Bound states of a waveguide junction with three leads

· ← A · B · ·
· · C D E F ·
· · · · G H I
· · · J K · ↓
· L M N · · ·
O P Q R S · ·
· ↓ · T · · ·

The lettered columns are 2, 1, 1, 1, 1, 2 and 1 wide, and the rows, from the top, 2, 1, 2, 2, 1, 1 and 2 high. Each arrow continues its row or column to infinity. With hard walls, bound the eigenvalues λₙ of −∇² below the continuum.

Bounds are rounded outwards (lower ones down, upper ones up). Gaps and binding energies come from the printed numbers.

The leads are 1 and 2 wide, so the continuum's edge is π²/4 = 2.467401. Hersch's method gives each shared border its own number p, and adds p∫ψ² over that border to the energy on one side and −p∫ψ² on the other, which changes nothing in total. Each piece then separates into intervals with these Robin coefficients at their ends (∞ at walls), and λ₁ is at least the lowest piece's level. The table gives each interval's two coefficients and its ground state, with rounded constants and coordinates measured within the piece, and adds up the exact levels, each rounded down.

piece | x ends: ground state | y ends: ground state | level ≥
A | (0.84, ∞): sin(1.97(1−x)) | (−1.47, ∞): sinh(1.46(2−y)) | 3.893 − 2.137 = 1.756
B | (∞, ∞): sin(πx) | (−2.84, ∞): sinh(2.84(2−y)) | 9.869 − 8.066 = 1.803
C | (∞, −1.83): sinh(1.72x) | (∞, 1.47): sin(2.17y) | −2.943 + 4.695 = 1.752
D | (1.83, −2.84): cosh(2.84x + 0.76) | (∞, ∞): sin(πy) | −8.090 + 9.869 = 1.779
E | (2.84, −0.47): sin(0.754x + 0.26) | (−0.12, 2.84): sin(1.09(1−y) + 0.37) | 0.568 + 1.196 = 1.764
F | (0.47, ∞): sin(1.00(2−x)) | (−0.74, ∞): sin(0.861(1−y)) | 1.008 + 0.740 = 1.748
G | (∞, −0.52): sin(1.14x) | (1.51, 0.12): sin(0.667y + 0.42) | 1.309 + 0.444 = 1.753
H | (0.52, 1.02): cos(0.763x − 0.60) | (∞, 0.74): sin(1.08y) | 0.582 + 1.176 = 1.758
I | (−1.02, ∞): sinh(0.245(1−x)) | (2.85, ∞): sin(1.35(2−y)) | −0.061 + 1.821 = 1.760
J | (∞, −0.92): sin(0.486x) | (1.6, ∞): sin(1.24(2−y)) | 0.236 + 1.539 = 1.775
K | (0.92, ∞): sin(2.00(1−x)) | (∞, −1.51): sinh(1.50y) | 4.006 − 2.258 = 1.748
L | (∞, −0.94): sin(0.422x) | (−0.4, ∞): sin(1.26(1−y)) | 0.177 + 1.598 = 1.775
M | (0.94, −1.35): cosh(1.38x + 0.83) | (0.7, ∞): sin(1.92(1−y)) | −1.913 + 3.687 = 1.774
N | (1.35, ∞): sin(2.13(1−x)) | (0.38, −1.6): cosh(1.67y + 0.23) | 4.556 − 2.798 = 1.758
O | (∞, −2.84): sinh(2.84x) | (∞, ∞): sin(πy) | −8.066 + 9.869 = 1.803
P | (2.84, −0.82): sinh(0.431x + 0.15) | (2.85, 0.4): sin(1.39y + 0.46) | −0.186 + 1.945 = 1.759
Q | (0.82, 0.23): cos(0.950x − 0.71) | (∞, −0.7): sin(0.921y) | 0.902 + 0.847 = 1.749
R | (−0.23, 2.86): sin(1.01(1−x) + 0.34) | (2.84, −0.38): sin(0.861y + 0.29) | 1.015 + 0.740 = 1.755
S | (−2.86, ∞): sinh(2.84(1−x)) | (∞, ∞): sin(πy) | −8.069 + 9.869 = 1.800
T | (∞, ∞): sin(πx) | (∞, −2.84): sinh(2.84y) | 9.869 − 8.066 = 1.803

The leads at I and P, with p = −2.85, have π² − 2.85² ≥ 1.747 and the lead at A, with p = −0.84, has π²/4 − 0.84² ≥ 1.761. So λ₁ ≥ 1.747.

Cutting off a lead 1.5 widths down with a Robin wall of coefficient κ leaves a tail that costs at least its threshold minus κ². So λₙ is at least the smaller of that and the cut region's n-th level, which finite elements bound by Lehmann–Goerisch. The same functions, with tails that decay at the rate κ, give upper bounds. Binding is the edge minus the upper bound.

n | widest lead's κ | lower | upper | binding/edge | gap/binding
1 | 0.7607 | 1.88854 | 1.88857 | 23.5% | 0.0052%

Neumann cuts at the arrows' tails (Robin ones in narrower leads) leave level 2 at or above 3.132, so exactly one level lies below the edge. The maps give the trial probabilities in percent (uncertified).

n = 1, with under 1% in the leads:
 ·  · <1  · <1  ·  ·
 ·  · <1 <1  4 14  ·
 ·  ·  ·  · 12 67  3
 ·  ·  · <1 <1  ·  ·
 · <1 <1 <1  ·  ·  ·
<1 <1 <1 <1 <1  ·  ·
 ·  ·  · <1  ·  ·  ·